Density-matrix bounds for H₃SiSiH₂⁻ as the Si1–Si2 bond stretches, (8e, 8o)

The model geometry is Cs, with these bond lengths in Å: Si1–Si2 2.37; Si1–H1, Si1–H2 1.54; Si2–H3 1.52; Si2–H4, Si2–H5 1.52. Angles: H3–Si2–Si1 122°, H4–Si2–Si1 114°, H1–Si1–Si2 91°. Dihedrals: H3–Si2–Si1–H1 −47°, H4–Si2–Si1–H1 75°, H5–Si2–Si1–H1 −169°. From there Si1–Si2 is set to r = 2.37, 2.8, 3.4, 4 and 4.7 Å, the pieces moving rigidly. At each point H is the Coulomb Hamiltonian of 8 electrons in the 8 natural orbitals of a ¹A′ CASSCF/cc-pVDZ solution, with 13 inner orbitals (10 a′, 3 a″) kept full. This finite model is defined by its integrals in double precision, and its lower bounds say nothing about the continuum.

Orbitals at 2.37 Å (Cs labels; main atomic weights):
1 (a′): σ(Si–Si, Si–H); Si1 3p 42%, Si2 3p 17%, H1/H2 1s 17%
2 (a′): σ(Si2–H3); H3 1s 51%, Si2 3p 27%
3 (a′): σ(Si–Si, Si–H); Si1 3p 37%, H1/H2 1s 29%, Si2 3p 20%
4 (a″): σ(Si1–H1, Si1–H2); H1/H2 1s 60%, Si1 3p 38%
5 (a′): σ*(Si1–Si2, Si2–H3); Si1 3p 30%, H3 1s 18%, Si2 3p 17%
6 (a″): σ*(Si1–H1, Si1–H2); Si1 3p 53%, H1/H2 1s 38%
7 (a′): σ*(Si–Si, Si–H); H1/H2 1s 28%, Si1 3p 25%, Si1 3s 17%
8 (a′): σ*(Si1–Si2, Si2–H3); Si2 3p 37%, Si1 3p 23%, non-valence 20%

E(r) is H's lowest singlet eigenvalue, in millihartree (mEh) from −580.741 hartree. The correlation energy will mean its depth below the restricted Hartree–Fock solution of H that is reached from Φ, the closed-shell determinant of these orbitals with most weight in that state. How do the lower bounds hold up along this path, and do MP2 or coupled cluster fall below them?

Energy bounds are rounded outwards (lower ones down, upper ones up), and MP2, CCSD and CCSD(T) energies towards E. The bounds' gaps, and the percentages that follow, come from the printed numbers.

⟨H⟩ is linear in the one- and two-electron density matrices (the moments), so its minimum under conditions that every state obeys is a lower bound, here certified in interval arithmetic. The minimizing moments are called the optimum. With annihilators a, occupations n = a†a and their total N, ⟨B†B⟩ ≥ 0 for any linear combination B of monomials aa (D), a†a† (Q) or a†a (G). For aaa (T1) or a†aa (T2), the three-electron terms cancel in ⟨B†B + BB†⟩ ≥ 0. The moments are spin-invariant, and obey the sum rules ⟨X(N − 8)⟩ = ⟨XS_z⟩ = 0 for X = 1 or a†a.

Full CI gives the trial state Ψ (¹A′), which is numerically exact, so the gaps below are the lower bounds' own slack.
r | natural occupations | weight of Φ | correlation energy | E ≤
2.37 Å | 1.98 1.98 1.98 1.98 0.03 0.02 0.02 0.01 | 0.96 | 50.6 | −50.280
2.8 Å | 1.98 1.98 1.98 1.96 0.04 0.02 0.02 0.02 | 0.95 | 54.4 | −41.462
3.4 Å | 1.98 1.98 1.98 1.93 0.07 0.02 0.02 0.02 | 0.94 | 58.7 | −13.114
4 Å | 1.98 1.98 1.98 1.91 0.09 0.02 0.02 0.02 | 0.93 | 60.2 | 9.810
4.7 Å | 1.98 1.98 1.97 1.93 0.07 0.02 0.02 0.02 | 0.93 | 58.6 | 28.768

Lower bounds, with each gap as a share of the correlation energy:
r | DQ | DQG | DQG+T1 | DQG+T1+T2
2.37 Å | −100.0 (98%) | −53.28 (5.9%) | −50.749 (0.93%) | −50.295 (0.030%)
2.8 Å | −97.8 (104%) | −44.38 (5.4%) | −41.891 (0.79%) | −41.477 (0.028%)
3.4 Å | −177.5 (280%) | −15.93 (4.8%) | −13.478 (0.62%) | −13.128 (0.024%)
4 Å | −259 (447%) | 6.74 (5.1%) | 9.498 (0.52%) | 9.798 (0.020%)
4.7 Å | −297 (556%) | 25.56 (5.5%) | 28.519 (0.42%) | 28.759 (0.015%)
mean seconds | 0.2 | 0.3 | 0.7 | 4.3

Next is the DQG optimum, uncertified. An eigenvalue is the least value of a condition's mean square over B with coefficients of norm 1 (– if above −10⁻⁵).
r | DQG gap | largest difference from Ψ's occupations | T1 eigenvalue | T2 eigenvalue | gap closed by T1
2.37 Å | 3.00 | 0.0027 | −0.0029 | −0.0043 | 84%
2.8 Å | 2.918 | 0.0024 | −0.0034 | −0.0053 | 85%
3.4 Å | 2.816 | 0.0040 | −0.0040 | −0.0065 | 87%
4 Å | 3.07 | 0.0075 | −0.0050 | −0.010 | 90%
4.7 Å | 3.208 | 0.011 | −0.0056 | −0.011 | 92%

At 2.37 Å, Ψ has the leading weights |22220000⟩ 0.959, |22200200⟩ 0.0040, |22110110⟩ 0.0027 (digits are occupations of that point's natural orbitals, in order). The DQG optimum violates T1, for example on orbitals 4 [σ(Si1–H1, Si1–H2)], 5 [σ*(Si1–Si2, Si2–H3)], 6 [σ*(Si1–H1, Si1–H2)] and 7 [σ*(Si–Si, Si–H)]. Take B₁ = a₆↑a₅↑a₄↑ and B₂ = a₇↑a₆↑a₄↑ (braces are anticommutators).
rounded mean of | Ψ | DQG
{B₁†, B₁} = n₄↑n₅↑n₆↑ + (1−n₄↑)(1−n₅↑)(1−n₆↑) = 1 − n₄↑ − n₅↑ − n₆↑ + n₄↑n₅↑ + n₄↑n₆↑ + n₅↑n₆↑ | 0.0036 | 0.0027
{B₂†, B₂} = n₄↑n₆↑n₇↑ + (1−n₄↑)(1−n₆↑)(1−n₇↑) | 0.0022 | 0.0023
{B₁†, B₂} = −[n₄↑n₆↑ − (1−n₄↑)(1−n₆↑)]a†₅↑a₇↑ = (1 − n₄↑ − n₆↑)a†₅↑a₇↑ | −0.0027 | −0.0031
In the last column the cross term's size exceeds the Cauchy–Schwarz limit √(0.0027×0.0023) = 0.0025. For B = B₁ + B₂, ⟨B†B + BB†⟩ = 0.0027 + 0.0023 − 2×0.0031 = −0.0012, against 0.0004 in Ψ. Alone, this 2×2 block gives E ≥ −53.26, closing 0.7% of the gap.

That optimum also violates T2, for example on orbitals 5 [σ*(Si1–Si2, Si2–H3)], 7 [σ*(Si–Si, Si–H)] and 8 [σ*(Si1–Si2, Si2–H3)]. Take B₁ = a†₅↓a₈↑a₇↑ and B₂ = a†₈↓a₇↑a₅↑.
rounded mean of | Ψ | DQG
{B₁†, B₁} = (1−n₅↓)n₇↑n₈↑ + n₅↓(1−n₇↑)(1−n₈↑) = n₅↓ − n₅↓n₇↑ − n₅↓n₈↑ + n₇↑n₈↑ | 0.0083 | 0.0104
{B₂†, B₂} = n₅↑n₇↑(1−n₈↓) + (1−n₅↑)(1−n₇↑)n₈↓ | 0.0030 | 0.0015
{B₁†, B₂} = [n₇↑ + (1−n₇↑)]a†₈↑a†₈↓a₅↓a₅↑ = a†₈↑a†₈↓a₅↓a₅↑ | 0.0038 | 0.0052
In the last column the cross term's size exceeds the Cauchy–Schwarz limit √(0.0104×0.0015) = 0.0039. For B = B₁ − 2B₂, ⟨B†B + BB†⟩ = 0.0104 + 4×0.0015 − 4×0.0052 = −0.0044, against 0.0051 in Ψ. Alone, this 2×2 block gains next to nothing.

At 4.7 Å, where the DQG gap is largest in mEh, Ψ has the leading weights |22220000⟩ 0.932, |22202000⟩ 0.034, |21120110⟩ 0.0093. The DQG optimum violates T1, for example on orbitals 1 [σ(Si2–H3)], 4 [σ(Si1–Si2)] and 8 [σ*(Si2–H3)]. For B = a₈↑a₄↑a₁↑, {B†, B} = n₁↑n₄↑n₈↑ + (1−n₁↑)(1−n₄↑)(1−n₈↑) = 1 − n₁↑ − n₄↑ − n₈↑ + n₁↑n₄↑ + n₁↑n₈↑ + n₄↑n₈↑ has the rounded mean 0.000 in Ψ, but −0.005 in that optimum. Alone, this inequality gives E ≥ 26.48, closing 29% of the gap.

That optimum also violates T2, for example on orbitals 1 [σ(Si2–H3)], 5 [σ*(Si1–Si2)] and 8 [σ*(Si2–H3)]. For B = a†₅↓a₈↑a₁↑, {B†, B} = n₁↑(1−n₅↓)n₈↑ + (1−n₁↑)n₅↓(1−n₈↑) = n₅↓ − n₁↑n₅↓ + n₁↑n₈↑ − n₅↓n₈↑ has the mean 0.001 in Ψ, but −0.004 in that optimum. Alone, this inequality gives E ≥ 26.06, closing 16% of the gap.

MP2, CCSD (iterated from the CISD amplitudes) and CCSD(T) are floating-point values for the same H, on the restricted Hartree–Fock solution that Φ relaxes to.
r | HOMO–LUMO gap (hartree) | MP2 | CCSD | CCSD(T)
2.37 Å | 0.66 | −32.6 | −50.236 | −50.267
2.8 Å | 0.56 | −21.7 | −41.395 | −41.441
3.4 Å | 0.43 | 8.9 | −12.995 | −13.080
4 Å | 0.37 | 32.5 | 9.973 | 9.850
4.7 Å | 0.35 | 50.0 | 28.924 | 28.805
All the values shown lie above the upper bounds, and so above E.

One point's lower bound and another's upper bound enclose E(4.7 Å) − E(2.37 Å), which the trial energies put at 79.048.
conditions | at least | at most | width over that
DQG | 25.56 − (−50.280) = 75.84 | 28.768 − (−53.28) = 82.048 | 7.9%
DQG+T1 | 28.519 − (−50.280) = 78.799 | 28.768 − (−50.749) = 79.517 | 0.91%
DQG+T1+T2 | 28.759 − (−50.280) = 79.039 | 28.768 − (−50.295) = 79.063 | 0.030%
DQG proves that 2.37 Å is the lowest of these points in this orbital space, whereas DQ cannot rule out 2.8 Å, 3.4 Å, 4 Å or 4.7 Å.